Weighted clusters for the spin-1/2 Heisenberg model in a field on a modulated diamond lattice, J = (0.5, 1, 0.4, 1), h = 1.5

Spins 1/2 sit on an infinite diamond lattice with a periodic pattern of couplings. Its 3D cell has eight sites (A1 to A4, B1, B2, C1, C2), and B2(0,0,1) is B2 shifted by (0,0,1) cells. Each cell's 16 bonds form four symmetry classes:
class 1, J₁ = 0.5: A1–B2, A2–B1, A3–B1, A4–B2(0,0,1) (making three-site paths)
class 2, J₂ = 1: B1–C2(0,−1,0), B1–C2(1,−1,0), B2–C1(0,1,0), B2–C1(−1,1,0) (making chains)
class 3, J₃ = 0.4: A1–C2, A2–C1, A3–C1(0,0,1), A4–C2 (making three-site paths)
class 4, J₄ = 1: A1–A2, A1–A2(−1,0,0), A3–A4, A3–A4(1,0,0) (making chains)
H = Σ J Sᵢ·Sⱼ − h Σ Sᶻᵢ counts each bond once, with h = 1.5 and ħ = 1. Bound the ground-state energy per site, e.

Bounds are rounded outwards (lower ones down, upper ones up), and the levels in the term-by-term sum down; a tiny safety margin can shift even round values. Unless stated otherwise, gaps and percentages come from the printed numbers.

Let c₁, c₂, c₃, c₄ be the means of ⟨S·S⟩ over each class and m(A), m(B), m(C) those of ⟨Sᶻ⟩ over each letter's sites. Then e = 0.25 c₁ + 0.5 c₂ + 0.2 c₃ + 0.5 c₄ − 0.75 m(A) − 0.375 m(B) − 0.375 m(C). Let each bond take the field (15/29)|J| from an A site, 0.5 |J| from a B site and (15/28)|J| from a C site. One bond splits by its total Sᶻ, with levels −0.125 ± √(0.25² + (1/232)²), −15/116, 11/29 in class 1; −0.25 ± √(0.5² + (1/56)²), −15/56, 43/56 in class 2; −0.1 ± √(0.2² + (3/812)²), −449/4060, 1261/4060 in class 3; −0.75, 0.25, −31/116, 89/116 in class 4. Term by term, e ≥ −(1/2) × 0.3751 − (1/2) × 0.7504 − (1/2) × 0.3001 − (1/2) × 0.75 = −1.0878.

Any state bounds e from above. These repeat a unit along the given cell vectors, perhaps with commuting or disjoint gates on top, so that interval arithmetic can evaluate them on the infinite lattice.
optimized unit | repeated by | e ≤
eight unentangled spins | (1,0,0) (0,1,0) (0,0,1) | −0.5567
eight spins with 16 commuting gates exp(−iθSᶻSᶻ), one a bond, in local axes | (1,0,0) (0,1,0) (0,0,1) | −0.6219
two 12-site clusters | (2,1,0) (1,0,1) (1,−1,0) | −0.6149
two 12-site clusters joined by six 4-site gates | (2,0,−1) (1,0,1) (0,1,0) | −0.6276

For Anderson's cluster bound, spread one cell's total couplings, 2 for c₁, 4 for c₂, 1.6 for c₃, 4 for c₄, −6 for m(A), −3 for m(B) and −3 for m(C), over the matching terms in a cluster, to make an operator W. Averaged over its symmetry copies, ⟨W⟩ = 8e in the ground state, so e ≥ λ/8 for its lowest eigenvalue λ. The weights can be tuned, and other terms added with weights that cancel over equivalent places, since neither changes that average. These are five of 38 clusters tried with tuned weights, each the best trade-off of bound and simplicity in its size range, except IV, picked as a weaker contrast:
I, A1 with its four neighbours and four further sites: A1, B2, C2, A2, A2(−1,0,0), A1(1,0,0), A1(−1,0,0), B1(0,1,0), B1(−1,1,0)
II, A1 with its four neighbours and six further sites: A1, B2, C2, A2, A2(−1,0,0), A1(1,0,0), A1(−1,0,0), B1(0,1,0), B1(−1,1,0), C1(0,1,0), C1(−1,1,0)
III, A1 with its four neighbours and seven further sites: A1, B2, C2, A4(0,0,−1), A2, A2(−1,0,0), A1(1,0,0), A1(−1,0,0), B1(0,1,0), B1(−1,1,0), C1(0,1,0), C1(−1,1,0)
IV, C1 with its four neighbours and seven further sites: C1, A2, A3(0,0,−1), A1, A1(1,0,0), A4(0,0,−1), A4(1,0,−1), B2, B2(1,0,0), C1(0,1,0), B2(0,−1,0), B2(1,−1,0)
V, a class-1 bond with its six neighbours and six further sites: A1, B2, A4(0,0,−1), C2, A2, A2(−1,0,0), C1(0,1,0), C1(−1,1,0), A1(1,0,0), A1(−1,0,0), B2(1,0,0), B2(−1,0,0), B1(0,1,0), B1(−1,1,0)

The table has certified lower bounds on e, with the number of free weights in brackets. The gap is from a row's best bound to the best trial state's energy, relative to that energy's magnitude, 0.6276.
cluster | sites | bonds by class | equal weights | tuned weights | added pair terms | added three-site terms | gap | seconds
I | 9 | 1+2+1+4 | −0.7940 | −0.7169 (4) | −0.7107 (10) | −0.7099 (23) | 13% | 2
II | 11 | 1+4+1+4 | −0.8067 | −0.6853 (6) | −0.6784 (18) | −0.6776 (48) | 8.0% | 3
III | 12 | 2+4+1+4 | −0.8386 | −0.6814 (8) | −0.6745 (24) | −0.6734 (64) | 7.3% | 13
IV | 12 | 4+4+2+4 | −0.7459 | −0.7058 (4) | −0.7000 (8) | −0.7000 (11) | 12% | 4
V | 14 | 4+6+1+4 | −0.7739 | −0.6716 (11) | −0.6600 (43) | not run | 5.2% | 25
On V, tuned weights close 70% of the gap from −0.7739 and added pair terms 7.9%. The 11 sites of II beat the 12 of IV by 0.0224.

Number the sites of V from 1 to 14. Each row's terms share its weight evenly.
for | terms | equal weight | mean in a ground state of that W | tuned weight
c₁ | 1–2 | 0.5 | −0.170 | 1.58
c₁ | 2–3 | 0.5 | −0.259 | 0.37
c₁ | 9–11, 10–12 | 1 | −0.402 | 0.05
c₂ | 2–7, 2–8 | 4/3 | −0.409 | 2.26
c₂ | 4–13, 4–14 | 4/3 | −0.195 | 1.05
c₂ | 7–11, 8–12 | 4/3 | −0.087 | 0.69
c₃ | 1–4 | 1.6 | −0.557 | 1.6
c₄ | 1–5, 1–6 | 2 | −0.196 | 3.23
c₄ | 5–9, 6–10 | 2 | −0.392 | 0.77
m(A) | 1 | −1 | 0.107 | −3.42
m(A) | 3 | −1 | 0.475 | −0.11
m(A) | 5, 6 | −2 | 0.200 | −2.04
m(A) | 9, 10 | −2 | 0.127 | −0.43
m(B) | 2 | −0.6 | −0.227 | −2.12
m(B) | 11, 12 | −1.2 | 0.189 | −0.39
m(B) | 13, 14 | −1.2 | 0.443 | −0.49
m(C) | 4 | −1 | −0.027 | −1.36
m(C) | 7, 8 | −2 | 0.377 | −1.64
Equal weights let m(A) be 0.107 on site 1 but 0.475 on the equivalent site 3. Tuning gives these two terms the weights −3.4 and −0.11, and both means become 0.177 in a mixture of the tuned W's lowest states. For total Sᶻ = 0, 1, 2, 3, 4, W's lowest levels are −5.1991, −5.3168, −5.3728, −5.3721, −5.3074, and no other sector goes below the least of them. With these rounded weights, interval Cholesky factorization proves W ≥ −5.3729, so e ≥ −0.6717. The table's −0.6716 comes from a separate certificate, with the weights tuned to seven decimals.

That optimum still tells apart operators that the lattice makes equivalent. Added terms equalize the sets (a), (b) and (c) in turn, each the best of up to four tried, using four of the 32 further free weights.
set | added terms | mean just before its turn | weight
(a) | SˣSˣ + SʸSʸ on 2–11, 2–12 | 0.178 | −0.47
(a) | SˣSˣ + SʸSʸ on 13–14 | 0.280 | 0.47
(b) | SˣSˣ + SʸSʸ on 1–9, 1–10 | 0.165 | −0.78
(b) | SˣSˣ + SʸSʸ on 5–6 | 0.215 | 0.78
(c) | SˣSˣ + SʸSʸ on 1–7, 1–8 | 0.147 | −0.7
(c) | SˣSˣ + SʸSʸ on 3–7, 3–8 | 0.205 | 0.33
(c) | SˣSˣ + SʸSʸ on 7–9, 8–10 | 0.181 | 0.37
The 18 earlier weights are now 1.42, 0.5, 0.08, 1.95, 1.56, 0.49, 1.6, 3.71, 0.29, −3.83, −0.14, −1.81, −0.22, −1.95, −0.33, −0.72, −1.75, −1.25. With this rounding, W ≥ −5.3137, so e ≥ −0.6643, a gain of 0.0074. With unrounded weights, the three steps bring 38%, 34% and 28% of the gain. The table's −0.6600 comes from a separate certificate, with all 43 free weights tuned to seven decimals.

The best lower bound is the table's entry for V with added pair terms, whose certificate isn't printed. So −0.6600 ≤ e ≤ −0.6276, which is 0.0709 to 0.1033 below the unentangled state's −0.5567. Diagonalizing 16 sites with periods (1,1,0) (1,−1,0) (0,0,1) gives an uncertified −0.6508.
uncertified mean | optimum of cluster V | best trial state | difference × coefficient in e
c₁ | −0.1974 | −0.1671 | 0.0076
c₂ | −0.3034 | −0.2761 | 0.0137
c₃ | −0.2139 | −0.0979 | 0.0232
c₄ | −0.2943 | −0.2752 | 0.0096
m(A) | 0.1808 | 0.1943 | −0.0101
m(B) | 0.1690 | 0.1651 | 0.0015
m(C) | 0.1868 | 0.2215 | −0.0130
The last column adds up to 0.0325, which differs from cluster V's gap of 0.0324 owing to rounding.

Retuning cluster III, without added terms, at other values of h gives these bounds, beside some of its uncertified means:
h | e ≥ | m(A) | m(B) | m(C)
0 | −0.5516 | 0.00 | 0.00 | 0.00
0.5 | −0.5656 | 0.05 | 0.05 | 0.07
1 | −0.6083 | 0.11 | 0.10 | 0.13
2 | −0.7865 | 0.27 | 0.21 | 0.25
2.5 | −0.9315 | 0.35 | 0.30 | 0.33
3.5 | −1.3876 | 0.50 | 0.50 | 0.50
Used as a trial state at another h, the original ground state has energy e + (−0.5 m(A) − 0.25 m(B) − 0.25 m(C))(h − 1.5), which can't be below that row's bound. Since e ≤ −0.6276, h = 2.5 gives 0.5 m(A) + 0.25 m(B) + 0.25 m(C) ≤ (−0.9315 + 0.6276)/(−1) ≤ 0.304 and h = 0.5 gives 0.5 m(A) + 0.25 m(B) + 0.25 m(C) ≥ (−0.5656 + 0.6276)/1 ≥ 0.062.